Ground-state bootstrap of a chain of quartic oscillators

On the whole of ℝ³, with ħ = 1, H = 0.5p_x² + 0.125p_y² + 0.5p_z² + V and
  V = 0.5(x² + y² + z²) + 0.25(x⁴ + y⁴ + z⁴) + 0.5[(x − y)² + (y − z)²] − 0.25(x + y + z).
Bound the ground energy E₀ on both sides.

Bounds, including derived ones, are rounded outwards (lower ones down, upper ones up). Widths and growth factors come from the printed numbers, and keep two significant digits.

Expanded, V = 0.25x⁴ + 0.25y⁴ + 0.25z⁴ + x² − xy + 1.5y² − yz + z² − 0.25x − 0.25y − 0.25z. The ground state is invariant under (x, z) → (z, x). The partial derivatives of V are
  V_x = x³ + 2x − y − 0.25
  V_y = y³ − x + 3y − z − 0.25
  V_z = z³ − y + 2z − 0.25
Stationarity, ⟨[H, O]⟩ = 0, gives
  O = xp_x: ⟨p_x²⟩ = ⟨x⁴⟩ + 2⟨x²⟩ − ⟨xy⟩ − 0.25⟨x⟩
  O = yp_y: ⟨p_y²⟩ = 4⟨y⁴⟩ − 4⟨xy⟩ + 12⟨y²⟩ − 4⟨yz⟩ − ⟨y⟩
  O = p_x: ⟨x³⟩ + 2⟨x⟩ − ⟨y⟩ − 0.25 = 0
  O = p_y: ⟨y³⟩ − ⟨x⟩ + 3⟨y⟩ − ⟨z⟩ − 0.25 = 0
  O = 0.25xp_y − yp_x: (−16⟨x³y⟩ + 4⟨xy³⟩ − 4⟨x²⟩ − 20⟨xy⟩ − 4⟨xz⟩ + 16⟨y²⟩ − ⟨x⟩ + 4⟨y⟩)/16 = 0
So E₀ = ⟨ε⟩, with ε = 0.75x⁴ + 0.75y⁴ + 0.75z⁴ + 2x² − 2xy + 3y² − 2yz + 2z² − 0.375x − 0.375y − 0.375z.

Every state has ⟨O†O⟩ ≥ 0, and the ground state also has ⟨O†[H, O]⟩ ≥ 0, as O cannot lower its energy. For O = ∂_x + W, with a polynomial W, these are ⟨P⟩ ≥ 0 and ⟨N⟩ ≥ 0, where
  P = xV_x + W² − W_x, N = ½V_xx − 2WV_x + 0.5W_x² + 0.125W_y² + 0.5W_z², and likewise in the other variables, with their own ⟨p²⟩ from above as the first term of P.

From below:
  O = ∂_x − 0.17 + 1.5x − 0.43y − 0.02z + 0.09x² + 0.01y²: P₁ = 1.0081x⁴ + 0.0018x²y² + 0.0001y⁴ + 0.27x³ − 0.0774x²y − 0.0036x²z + 0.03xy² − 0.0086y³ − 0.0004y²z + 4.2194x² − 2.29xy − 0.06xz + 0.1815y² + 0.0172yz + 0.0004z² − 0.94x + 0.1462y + 0.0068z − 1.4711
  O = ∂_y − 0.44 − 0.44x + 3.3y − 0.44z + 0.05x² + 0.19y² + 0.05z²: P₂ = 0.0025x⁴ + 0.019x²y² + 0.005x²z² + 4.0361y⁴ + 0.019y²z² + 0.0025z⁴ − 0.044x³ + 0.33x²y − 0.044x²z − 0.1672xy² − 0.044xz² + 1.254y³ − 0.1672y²z + 0.33yz² − 0.044z³ + 0.1496x² − 6.904xy + 0.3872xz + 22.7228y² − 6.904yz + 0.1496z² + 0.3872x − 4.284y + 0.3872z − 3.1064
  O = ∂_z − 0.17 − 0.02x − 0.43y + 1.5z + 0.01y² + 0.09z²: P₃ = 0.0001y⁴ + 0.0018y²z² + 1.0081z⁴ − 0.0004xy² − 0.0036xz² − 0.0086y³ + 0.03y²z − 0.0774yz² + 0.27z³ + 0.0004x² + 0.0172xy − 0.06xz + 0.1815y² − 2.29yz + 4.2194z² + 0.0068x + 0.1462y − 0.94z − 1.4711
  ε − 0.5P₁ − 0.125P₂ − 0.5P₃ = 0.2456375x⁴ − 0.003275x²y² − 0.000625x²z² + 0.2453875y⁴ − 0.003275y²z² + 0.2456375z⁴ − 0.1295x³ − 0.00255x²y + 0.0073x²z + 0.0061xy² + 0.0073xz² − 0.14815y³ + 0.0061y²z − 0.00255yz² − 0.1295z³ − 0.1286x² − 0.0006xy + 0.0116xz − 0.02185y² − 0.0006yz − 0.1286z² + 0.0432x + 0.0143y + 0.0432z + 1.8594
This equals 1.803 + vᵀGv, where the positive pivots of G's Gaussian elimination show that it is a sum of squares:
  v = (z², y², x², z, y, x, 1), G = [0.2456375, −0.0016375, −0.0003125, −0.06475, −0.001275, 0.00365, −0.077; −0.0016375, 0.2453875, −0.0016375, 0.00305, −0.074075, 0.00305, −0.024; −0.0003125, −0.0016375, 0.2456375, 0.00365, −0.001275, −0.06475, −0.077; −0.06475, 0.00305, 0.00365, 0.0254, −0.0003, 0.0058, 0.0216; −0.001275, −0.074075, −0.001275, −0.0003, 0.02615, −0.0003, 0.00715; 0.00365, 0.00305, −0.06475, 0.0058, −0.0003, 0.0254, 0.0216; −0.077, −0.024, −0.077, 0.0216, 0.00715, 0.0216, 0.0564], pivots ≈ 0.25, 0.25, 0.25, 0.0083, 0.0038, 0.0011, 0.0042
Hence E₀ ≥ 1.803.

Give weight 1 to x, y and z and weight 2 to each momentum. Both conditions, for all O up to a total weight, and stationarity, for products of two such O, form a semidefinite program in the moments. Its least and greatest ⟨H⟩ bound E₀, and its duals are checked exactly. The width between the bounds is relative to the zero-point energy, E₀ − min V ≈ 2.02.

constraints | free moments | lower | upper | width | seconds
⟨V⟩ with position moments only | 21 | −0.0912 | none | — | 0.03
weight 2, without ⟨O†[H, O]⟩ ≥ 0 | 18 | 1.81 | none | — | 0.04
weight 2 (13 operators) | 28 | 1.81 | 2.08 | 0.13 | 0.07
weight 3 (32 operators) | 78 | 1.92501 | 1.9300 | 0.0025 | 0.4
weight 4 (71 operators) | 149 | 1.92537163 | 1.925388 | 8.1×10⁻⁶ | 5
weight 5 (140 operators) | 297 | 1.92537224 | 1.92537225 | 5.0×10⁻⁹ | 67

Trial states give E₀ ≤ 1.958 (Hartree product) and E₀ ≤ 1.92537225 (24 oscillator states a variable). The bootstrap's upper bound passes the first at weight 3.

With constraints left out at weight 3, each bound's distance from the opposite end of the best interval, [1.92537224, 1.92537225], grows by the factor in brackets:

restriction | lower | upper
no O above weight 2 mixes variables | 1.92488 (×1.4) | 1.9309 (×1.2)
no O above weight 2 mixes three variables | 1.92501 (×1.0) | 1.9300 (×1.0)
⟨O†O⟩ only without momenta | 1.13 (×2200) | 2.04 (×25)
⟨O†[H, O]⟩ ≥ 0 only to weight 2, stationarity kept | 1.81 (×320) | 2.08 (×33)
no O of weight 3 acts on y | 1.913 (×34) | 1.945 (×4.2)

The same constraints bound other means. The further columns are uncertified.

mean of | certified at weight 3 | a loose optimum at weight 2, without ⟨O†[H, O]⟩ ≥ 0 | Hartree product state
x | [0.1395, 0.1420] | 0.13 | 0.14
y | [0.1532, 0.1549] | 0.15 | 0.16
x² | [0.3204, 0.3232] | 0.36 | 0.31
y² | [0.17048, 0.17141] | 0.18 | 0.16
xy | [0.0550, 0.0562] | 0.063 | 0.022
xz | [0.0286, 0.0305] | 0.033 | 0.020
x⁴ | [0.2950, 0.3035] | 0.15 | 0.28
p_x² | [0.8503, 0.8544] | 0.77 | 0.85

O = x − z − 0.02x² − 0.04xy + 0.04yz + 0.02z² − 0.04x³ − 0.03x²y + 0.03yz² + 0.04z³ has zero mean, ⟨O[H, O]⟩ ≤ 0.9016 and ⟨O²⟩ ≥ 0.5237, so E₁ − E₀ ≤ 1.722 (diagonalization gives 0.806). The variance of x is at least 0.3, so the dipole sum rule makes its polarizability at least 4 × 0.3² ≥ 0.360. The harmonic approximation min V + ½Σω, with min V ≈ −0.091 and ω ≈ 0.70, 1.47, 1.57, gives 1.779, which is provably too low.